Stability against breakup of α p p̄ p̄ μ⁻

Five point charges move in continuous three-dimensional space, with H = Σ pᵢ²/2mᵢ + Σᵢ<ⱼ qᵢqⱼ/rᵢⱼ and ħ = 1. Particles 1 to 5 are α, p, p̄, p̄, μ⁻, with charges +2, +1, −1, −1, −1 and masses 35.28, 8.88, 8.88, 8.88, 1 in muon masses, so that energies are in muonic hartree. Only Coulomb forces act, and nothing decays. E is the bottom of the spectrum, at zero total momentum, with identical particles symmetric in space. Labels such as 13 name groups of particles. Is there a bound state, and by how much?

All bounds are rounded outwards (lower ones down, upper ones up). Percentages come from the printed numbers and, except the first trial function's, are rounded down.

By the HVZ theorem the continuum starts at the lowest breakup into two fragments. A trial energy proves binding only against lower bounds on those. A fragment with no attraction counts as 0, and a pair with attraction −g/r and ν = 1/mᵢ + 1/mⱼ has −g²/(2ν). Triples are bounded below by a verified local energy (Barta) or by their pairs, and quadruples by a splitting into triples. Upper bounds come from Gaussians or from their own breakups. Rounded outwards:
13 (α p̄), 14: g = 2, ν = 1/35.28 + 1/8.88, energy [−14.188696, −14.188695]
15 (α μ⁻): g = 2, ν = 1/35.28 + 1, energy [−1.944874, −1.944873]
23 (p p̄), 24: g = 1, ν = 1/8.88 + 1/8.88, energy −2.22
25 (p μ⁻): g = 1, ν = 1/8.88 + 1, energy [−0.449393, −0.449392]
123 (α p p̄), 124: [−14.207520, −14.188695], not shown to be below its pair 13
125 (α p μ⁻): [−1.948760, −1.944873], not shown to be below its pair 15
134 (α p̄ p̄): [−20.543040, −20.504017], at least 44% below its pair 13
135 (α p̄ μ⁻), 145: [−14.712800, −14.686048], at least 3.5% below its pair 13
234 (p p̄ p̄): [−2.339060, −2.326593], at least 4.8% below its pair 23
235 (p p̄ μ⁻), 245: [−2.223040, −2.220000], not shown to be below its pair 23
1234 (α p p̄ p̄): [−20.748641, −20.504017]
1235 (α p p̄ μ⁻), 1245: [−14.797781, −14.720116]
1345 (α p̄ p̄ μ⁻): [−20.752601, −20.504017]
2345 (p p̄ p̄ μ⁻): [−2.497476, −2.326593]

The breakups, up to symmetry, are:
fragments | their charges | energy
134 + 25 | 0, 0 | [−20.992433, −20.953409]
1345 + 2 | −1, +1 | [−20.752601, −20.504017]
1234 + 5 | +1, −1 | [−20.748641, −20.504017]
135 + 24 | 0, 0 | [−16.932800, −16.906048]
235 + 14 | −1, +1 | [−16.411736, −16.408695]
1235 + 4 | +1, −1 | [−14.797781, −14.720116]
123 + 45 | +2, −2 | [−14.207520, −14.188695]
234 + 15 | −1, +1 | [−4.283934, −4.271466]
2345 + 1 | −2, +2 | [−2.497476, −2.326593]
125 + 34 | +2, −2 | [−1.948760, −1.944873]
345 + 12 | −3, +3 | 0
The lowest is 134 + 25.

A first trial function is exp(−Σ aᵢⱼrᵢⱼ²), with a₁₃ = a₁₄ = 39, a₁₅ = 0.0072, a₂₃ = a₂₄ = 0.038, a₂₅ = 0.22 and the rest zero. Its kinetic energy is (3/2)Σaν ≈ (3/2)(2 × 39 × 0.1410 + 0.0072 × 1.028 + 2 × 0.038 × 0.2252 + 0.22 × 1.113) ≈ 16.90. Each ⟨1/r⟩ is √(8/(πΩ)), where Ω is the pair's resistance in a network of conductances aᵢⱼ: Ω₁₂ = 12.06, Ω₁₃ = Ω₁₄ = 0.02563, Ω₁₅ = 15.71, Ω₂₃ = Ω₂₄ = 12.07, Ω₂₅ = 4.414, Ω₃₄ = 0.05123, Ω₃₅ = Ω₄₅ = 15.71. The potential energy is 2 × 0.4595 − 4 × 9.968 − 2 × 0.4026 − 2 × 0.4593 − 0.7595 + 7.050 + 2 × 0.4026 ≈ −33.58. The total, about −16.68, is 21% short of −20.992433.

Sums of such Gaussians, symmetrized and with every aᵢⱼ locally optimized as a random search adds terms, under a growing cap on their widths (and, below 50 terms, for 8% weaker repulsions, as a first search without this stayed above the lowest breakup), give in ball arithmetic the upper bounds U. Margins are relative, and rounded down.
Gaussians | U | margin below −20.992433 | below −20.953409 (no proof) | seconds
1 | −18.4002 | −12.4% | −12.2% | 0.06
4 | −20.5972 | −1.89% | −1.71% | 0.3
12 | −20.7825 | −1.01% | −0.816% | 1.3
35 | −20.826450 | −0.791% | −0.606% | 3.3
100 | −20.953309 | −0.187% | −4.78×10⁻⁴% | 9.5
300 | −20.953412 | −0.186% | 1.43×10⁻⁵% | 47

The best U is 3.0×10⁻⁶ below the fragments' own upper bound, but two upper bounds prove nothing. Binding stays unproved until 134 + 25 can be shown to lie above −20.953412. A separate splitting of H into triples gives E ≥ −21.887, so the binding energy is at most 0.934.

In the last trial state (⟨1/r⟩ is rounded so as to raise the energy, and ⟨r⟩ is uncertified):
pairs | qᵢqⱼ | ⟨1/r⟩ | ⟨r⟩ | ⟨r⟩ of the pair alone
12 | +2 | 0.017540 | 72.6 | –
13, 14 | −2 | 11.971 | 0.131 | 0.106
15 | −2 | 0.017535 | 72.6 | 0.771
23, 24 | −1 | 0.017539 | 72.6 | 0.338
25 | −1 | 0.89878 | 1.67 | 1.67
34 | +1 | 6.8790 | 0.194 | –
35, 45 | +1 | 0.017536 | 72.6 | –